The magnetization curve of the spin-1 Heisenberg bond-alternating chain with single-ion anisotropy

Each cell n ∈ ℤ has spins aₙ and bₙ of length 1 (ħ = 1), and

H = H₀ − h Sᶻ_total, with H₀ = Σₙ [aₙ·bₙ + 0.5 bₙ·aₙ₊₁ − 0.25 [(aᶻₙ)² + (bᶻₙ)²]].

Bound M, the ground state's Sᶻ per cell, for h ≥ 0.

Bounds on energies, M and h are rounded outwards (lower ones down, upper ones up). Widths come from the printed bounds.

Let e(h) be the ground-state energy per cell. At h = 0.75, the translates of

K = 0.28 a₁·b₁ + 0.72 a₂·b₂ + 0.38 b₁·a₂ + 0.12 b₂·a₃ − 0.12 (aᶻ₁)² − 0.11 (aᶻ₂)² − 0.02 (aᶻ₃)² − 0.04 (bᶻ₁)² − 0.21 (bᶻ₂)² − 0.16 aᶻ₁ − 0.59 aᶻ₂ − 0.3 bᶻ₁ − 0.45 bᶻ₂

add up to H. The lowest sectors of K begin at −2.650 for total Sᶻ = −1 (45 states), −2.6552 for 0 (51), −2.6545 for 1 (45) and −2.542 for 2 (30). So e(0.75) ≥ −2.656.

Below, L ≤ e comes in the same way from clusters of up to six spins, with the best added operator that cancels between translates. These are separate certificates, which are not printed, and L(0.75) = −2.613 improves on the bound from K. A matrix-product state with ⟨H₀⟩ ≤ ε and magnetization m (both rounded safely) gives e ≤ U = ε − hm, rounded up. Reversing all spins shows that M ≥ 0 for h > 0. A ground state at h is a trial state at h′, so (h′ − h)M ≤ U(h) − L(h′), and the best h′ on each side gives the last column. A cluster certificate proves M = 2 for h > 2.751.

h | ε | m | U | L | proved M
0 | −2.5451 | 0 | −2.5451 | −2.594 | within ±0.091
0.25 | −2.5451 | 0 | −2.5451 | −2.594 | 0 to 0.14
0.5 | −2.5159 | 0.0756 | −2.5537 | −2.594 | 0 to 0.24
0.75 | −2.445 | 0.1874 | −2.5855 | −2.613 | 0 to 0.40
1 | −2.3046 | 0.3469 | −2.6515 | −2.685 | 0.15 to 0.56
1.25 | −2.0969 | 0.5312 | −2.7609 | −2.791 | 0.30 to 0.77
1.5 | −1.8242 | 0.7294 | −2.9183 | −2.952 | 0.50 to 0.96
1.75 | −1.4742 | 0.9445 | −3.127 | −3.157 | 0.70 to 1.13
2 | −1.1096 | 1.1379 | −3.3854 | −3.409 | 0.91 to 1.37
2.25 | −0.6291 | 1.3642 | −3.6985 | −3.727 | 1.15 to 1.55
2.5 | −0.1003 | 1.5867 | −4.067 | −4.084 | 1.36 to 1.74
2.75 | 1.00001 | 2 | −4.49999 | −4.50001 | 1.66 to 2
3 | 1 | 2 | −5 | −5 | 2

The trial states stay at m ≈ 0 from h = 0 to 0.25, but with U − L up to 0.0489 there, M is held only loosely. The trial state at h = 0 has, averaged over n, ⟨aₙ·bₙ⟩ = −1.738, ⟨bₙ·aₙ₊₁⟩ = −0.854, ⟨(aᶻₙ)²⟩ = 0.759 and ⟨(bᶻₙ)²⟩ = 0.759.

At h = 0.25, the rows 0 and 0.75 give (−2.594 + 2.5451)/0.25 ≤ M ≤ (−2.5451 + 2.613)/0.5. That interval depends on the cluster (a run of sites in the order a₁, b₁, a₂, …) as follows. The row a₁…a₃ beats the −2.656 of K on the same cluster, because K has only simple weights and no other added operator.

best of up to three clusters of each length, by the sum of both L | L(0) | L(0.75) | M(0.25) | width, as a part of saturation | time
a₁b₁a₂ | −2.68 | −2.83 | 0 to 0.57 | 29% | 0.06 s
a₁…b₂ | −2.675 | −2.68 | 0 to 0.27 | 14% | 0.1 s
a₁…a₃ | −2.594 | −2.63 | 0 to 0.17 | 8.5% | 0.3 s
first table (up to 6 spins) | −2.594 | −2.613 | 0 to 0.14 | 7.0% | 2 s

The rounded table can't prove an exactly flat plateau, but it limits how wide one can be. A state of magnetization M has ⟨H₀⟩ ≥ L + hM for every row of the first table. To be a ground state it must lie at or below every trial energy, which is possible only between the fields listed here for chosen values of M.

M | ⟨H₀⟩ ≥ | lowest h | highest h
0 | −2.594 | 0 | (−2.445 + 2.594)/0.1874 ≤ 0.80
1 | −1.407 | (−1.407 + 1.8242)/(1 − 0.7294) ≥ 1.54 | (−0.6291 + 1.407)/(1.3642 − 1) ≤ 2.14